Replacing the long-range repulsion in a C₁₁H₁₁ radical with one square by a short-range lower bound

The molecule is C₁₁H₁₁, with the SMILES [CH2]C(=C)C1=CC(=C)C1=CC=C. Its 11 carbons, numbered in that order, have one π orbital each, and the 11 bonds are 1–2–3, 4–5–6–7, 8–9–10–11, 2–4, 4–8 and 6–8. The Hamiltonian is H = −t Σ hᵢⱼ + U Σ nᵢ↑nᵢ↓ + Σ Vᵢⱼ(nᵢ − 1)(nⱼ − 1), where hᵢⱼ = Σσ (c†ᵢσ cⱼσ + h.c.) hops along a bond. Here t = 2.4 eV and U = 11.26 eV. The geometry is idealized as flat, with bonds of 1.4 Å, regular rings, radial bonds from the rings and 120° angles in the chains; 1–2–4–5, 4–8–9–10 and 8–9–10–11 are trans. The last sum has each pair of atoms once. At r Å apart, Vᵢⱼ is Ohno's form U/√(1 + (Ur/14.4)²) rounded to 0.01 eV, which at the shortest distances gives 7.59 eV at 1.40 Å, 6.11 eV at 1.98 Å and 5.25 eV at 2.425 Å.

E₀ is the lowest energy of this finite Pariser–Parr–Pople model with 11 π electrons. How much of the repulsion can a short-range model keep, while staying below it as an operator?

Bounds are rounded outwards (lower ones down, upper ones up), and the uniform repulsion W is rounded down. Errors come from the printed numbers.

Up to one-body terms the repulsion is ½Σᵢⱼ Vᵢⱼnᵢnⱼ, with Vᵢᵢ = U. Some of its rows are:
atom 1: 11.26, 7.59, 5.25, 5.25, 3.60, 3.24, 2.50, 4.30, 4.06, 2.96, 2.59
atom 2: 7.59, 11.26, 7.59, 7.59, 4.99, 3.98, 2.91, 4.99, 3.98, 2.93, 2.44
atom 3: 5.25, 7.59, 11.26, 5.25, 4.30, 3.24, 2.50, 3.60, 2.93, 2.32, 1.98
atom 4: 5.25, 7.59, 5.25, 11.26, 7.59, 6.11, 3.98, 7.59, 4.99, 3.60, 2.79
atom 5: 3.60, 4.99, 4.30, 7.59, 11.26, 7.59, 4.99, 6.11, 3.98, 3.24, 2.50
atom 6: 3.24, 3.98, 3.24, 6.11, 7.59, 11.26, 7.59, 7.59, 4.99, 4.30, 3.08

Put xᵢ = nᵢ − 1, so that Σxᵢ = 0; all eigenvalues below are on such neutral vectors. If V − W is positive semidefinite on them, dropping ½x·(V − W)x can only lower the energy. This is Onsager's argument, and it leaves the repulsion W and a one-body potential. The simpler model's ground state, tried in the full H, also gives an upper bound. A uniform on-site W can be as large as V's least eigenvalue, 1.648 eV, whose charge pattern is (0.10, −0.35, 0.12, 0.50, −0.31, 0.41, −0.12, −0.51, 0.24, −0.09, 0.01). With W = 1.64 eV, the dropped term's mean in H's numerical ground state is spread over V's eigenvectors as follows.

eigenvalue v | ⟨x²⟩ along it | ½(v − 1.64)⟨x²⟩
1.648 | 0.6535 | 0.003
2.254 | 0.6000 | 0.184
2.702 | 0.5570 | 0.296
3.498 | 0.5016 | 0.466
3.873 | 0.4796 | 0.535
5.574 | 0.2651 | 0.521
6.638 | 0.2256 | 0.564
8.365 | 0.1929 | 0.649
14.097 | 0.0899 | 0.560
17.692 | 0.0507 | 0.407

A small semidefinite program then chooses, for each of three ranges, a W that is positive semidefinite on neutral vectors and makes that mean nearly least, and V − W ⪰ 0 is checked exactly after rounding. The longest-ranged W is not shown. The table has each entry where some W isn't 0.

atom or pair | V | W on-site | W up to one bond
1 | 11.26 | 5.07 | 4.97
2 | 11.26 | 0.50 | 4.09
3 | 11.26 | 4.83 | 5.78
4 | 11.26 | 1.38 | 3.49
5 | 11.26 | 3.11 | 4.00
6 | 11.26 | 0.01 | 3.55
7 | 11.26 | 5.67 | 5.95
8 | 11.26 | 1.36 | 3.32
9 | 11.26 | 2.83 | 4.46
10 | 11.26 | 1.04 | 3.85
11 | 11.26 | 5.18 | 5.94
1–2 | 7.59 | 0 | 1.30
2–3 | 7.59 | 0 | 1.49
2–4 | 7.59 | 0 | 1.14
4–5 | 7.59 | 0 | 0.82
4–8 | 7.59 | 0 | 0.76
5–6 | 7.59 | 0 | 0.77
6–7 | 7.59 | 0 | 1.59
6–8 | 7.59 | 0 | 0.66
8–9 | 7.59 | 0 | 1.26
9–10 | 7.59 | 0 | 1.03
10–11 | 7.59 | 0 | 1.52

Each interacting model's energy is certified by Barta's inequality in Lieb's cone of spin-reflection-positive states, in about 2.2 s. The best determinant found gives −20.466 eV, which is 1.534 eV above the last row's upper bound. Errors are measured from that bound, as shares of this correlation energy.

W | largest eigenvalue of V − W | dropped term's mean in H's state | Σ⟨nᵢ↑nᵢ↓⟩ in the simpler model | E₀ ≥ | E₀ ≤ | lower bound's error
none (Hartree) | 17.69 | 7.150 | 2.62 | −31.098 | −19.614 | 593%
uniform on-site | 16.05 | 4.185 | 2.30 | −27.060 | −20.833 | 330%
on-site | 14.99 | 2.610 | 2.04 | −25.079 | −21.370 | 201%
up to one bond | 10.97 | 1.334 | 1.96 | −23.488 | −21.811 | 97%
up to two bonds | 4.71 | 0.542 | 1.86 | −22.572 | −21.968 | 37%
all of V | 0.00 | 0.000 | 1.81 | −22.001 | −22.000 | –

Cutting V off in the fluctuations x, while keeping the one-body potential, isn't safe. Taking U alone or U and the bonds' Vᵢⱼ as W leaves least eigenvalues of −9.61 and −10.12 eV in V − W, and gives energies of about −12.834 and −30.093 eV, the first of which is above E₀.